Lower bounds from spin-reflection positivity for a C₁₁H₁₁ non-Kekulé triradical with one square in the Pariser–Parr–Pople model

The molecule is C₁₁H₁₁, with the SMILES [CH2]C(=C)C=C([CH2])C1=CC([CH2])=C1. Its 11 carbons, numbered in that order, have one π orbital each, and the 11 bonds are 1–2–3, 4–5–6, 7–8–9–10, 2–4, 5–7, 7–11 and 9–11. The Hamiltonian is H = −t Σ hᵢⱼ + U Σ nᵢ↑nᵢ↓ + Σ Vᵢⱼ(nᵢ − 1)(nⱼ − 1), where hᵢⱼ = Σσ (c†ᵢσ cⱼσ + h.c.) hops along a bond. Here t = 2.4 eV and U = 11.13 eV. The geometry is idealized as flat, with bonds of 1.4 Å, regular rings, radial bonds from the rings and 120° angles in the chains; 1–2–4–5, 2–4–5–7 and 4–5–7–8 are trans. The last sum has each pair of atoms once. At r Å apart, Vᵢⱼ is the Mataga–Nishimoto form U/(1 + Ur/14.4) rounded to 0.01 eV, which at the shortest distances gives 5.35 eV at 1.40 Å, 4.40 eV at 1.98 Å and 3.87 eV at 2.425 Å.

E(M) is the lowest energy of this finite lattice model with 11 π electrons and Sᶻ = M, that is, with total spin at least M. We certify these energies and the spin gap.

Bounds are rounded outwards (lower ones down, upper ones up), unless marked ≈. Differences and percentages come from the printed numbers.

Atoms 1, 3, 4, 6, 7 and 9 form one sublattice, against five in the other, and we start from half the difference, M = 1/2. Exchange particles and holes for the down spins, with a sign on one sublattice. A state becomes a 462×462 matrix W, indexed by the occupations a of six up electrons and b of six down holes. H acts as L(W) = TW + WT + D∘W, where T is the spinless hopping, ∘ multiplies entries, and D(a, b) = ½Σᵢⱼ Vᵢⱼ(aᵢ − bᵢ)(aⱼ − bⱼ) with Vᵢᵢ = 11.13 eV. Moving one electron from atom 1 to 2 costs D = 11.13 − 5.35 = 5.78 eV. The matrix V has no eigenvalue below 4.53 eV, so the cross term −a·Vb is minus a Gram matrix.

Replacing a Hermitian W by |W| can't raise that term and changes no other, so some lowest state has W₀ ⪰ 0 (Lieb). If W ≻ 0 and L(W) ⪰ eW, then E(1/2) tr(W₀W) = tr(W₀L(W)) ≥ e tr(W₀W). This matrix form of Barta's bound needs only 462×462 factorizations for 213,444 amplitudes. The Hückel levels are ±5.5964, ±4.4862, ±3.1942, ±1.3083 and 0 (three times) eV. W = 1 has L(W) = 2T, so the lowest six give e ≈ 2×(−14.5851) = −29.1702 eV. The best determinant found gives −16.48578 eV and a converged Lanczos vector −17.92341 eV. Errors below are measured from the latter, as shares of the correlation energy between the two, 1.43763 eV.

The matrix exp(−βT) is a projected spin-density-wave state, and multiplying its entries by exp(−gD), a Jastrow factor, keeps it positive (β and g are in 1/eV). With tr W² = 1 and δ = 10⁻⁷ added to the diagonal, the largest e and the Rayleigh quotient bracket E(1/2) (a dash is below −100):

β | g = 0 | g = 0.02 | g = 0.05 | g = 0.07 | g = 0.1
0.15 | [−21.3, −13.9] | [−21.8, −13.1] | [−22.6, −11.8] | [−23.1, −10.9] | [−23.8, −9.6]
0.3 | [−71, −16.7] | [−27.5, −16.8] | [−19.8, −16.3] | [−20.2, −15.7] | [−21.1, −14.6]
0.4 | [–, −16.7] | [−56, −17.15] | [−19.8, −17.24] | [−19.3, −16.96] | [−20.2, −16.1]
0.7 | [–, −15.7] | [–, −16.6] | [−34, −17.47] | [−23.9, −17.66] | [−20.3, −17.41]
1.5 | [–, −14.7] | [–, −15.8] | [−57, −17.03] | [−42, −17.44] | [−33, −17.53]
3 | [–, −14.5] | [–, −15.6] | [−72, −16.8] | [−58, −17.29] | [−51, −17.43]

The best lower bound here, at β = 0.4 and g = 0.07, errs by 96%, and the best upper bound, at β = 0.7 and g = 0.07, by 18%. Lanczos vectors grown from W = 1 needn't be positive, so δ is tuned for their lower bounds.

steps | least eigenvalue of W | δ | E(1/2) ≥ | error | E(1/2) ≤ | error
4 | −0.02 | 0.03 | −21.04 | 217% | −15.742 | 152%
8 | −0.004 | 0.03 | −19.76 | 128% | −17.659 | 18%
12 | −0.003 | 0.03 | −21.26 | 232% | −17.877 | 3.2%
16 | −4×10⁻⁴ | 0.003 | −19.51 | 110% | −17.909 | 1.0%
24 | −3×10⁻⁴ | 0.003 | −18.80 | 61% | −17.9152 | 0.57%
32 | −3×10⁻⁴ | 0.003 | −18.66 | 51% | −17.9190 | 0.31%
48 | −10⁻⁴ | 0.001 | −18.40 | 33% | −17.92334 | 0.0049%

After 142 Lanczos steps, W's eigenvalues begin 0.708, 0.378, 0.300, 0.212 and 0.166. With δ = 10⁻⁹ it proves −17.92342 ≤ E(1/2) ≤ −17.92341 eV, in 3.6 s. Other sectors go the same way.

M | size of W | free electrons | E(M) ≥ | E(M) ≤ | E(M) − E(M − 1)
1/2 | 462 | −29.1702 | −17.9235 | −17.9234 | –
3/2 | 330 | −29.1702 | −17.8325 | −17.8324 | [0.0909, 0.0911]
5/2 | 165 | −26.5536 | −16.3750 | −16.3749 | [1.4574, 1.4576]
7/2 | 55 | −20.1652 | −12.2024 | −12.2023 | [4.1725, 4.1727]
9/2 | 11 | −11.1928 | −6.7578 | −6.7577 | [5.4445, 5.4447]
11/2 | 1 | 0.0000 | 0.0000 | 0.0000 | [6.7577, 6.7578]

So the ground state is a doublet, and the lowest state of higher spin is 0.0909 to 0.0911 eV above it, against 0.0000 eV for free electrons.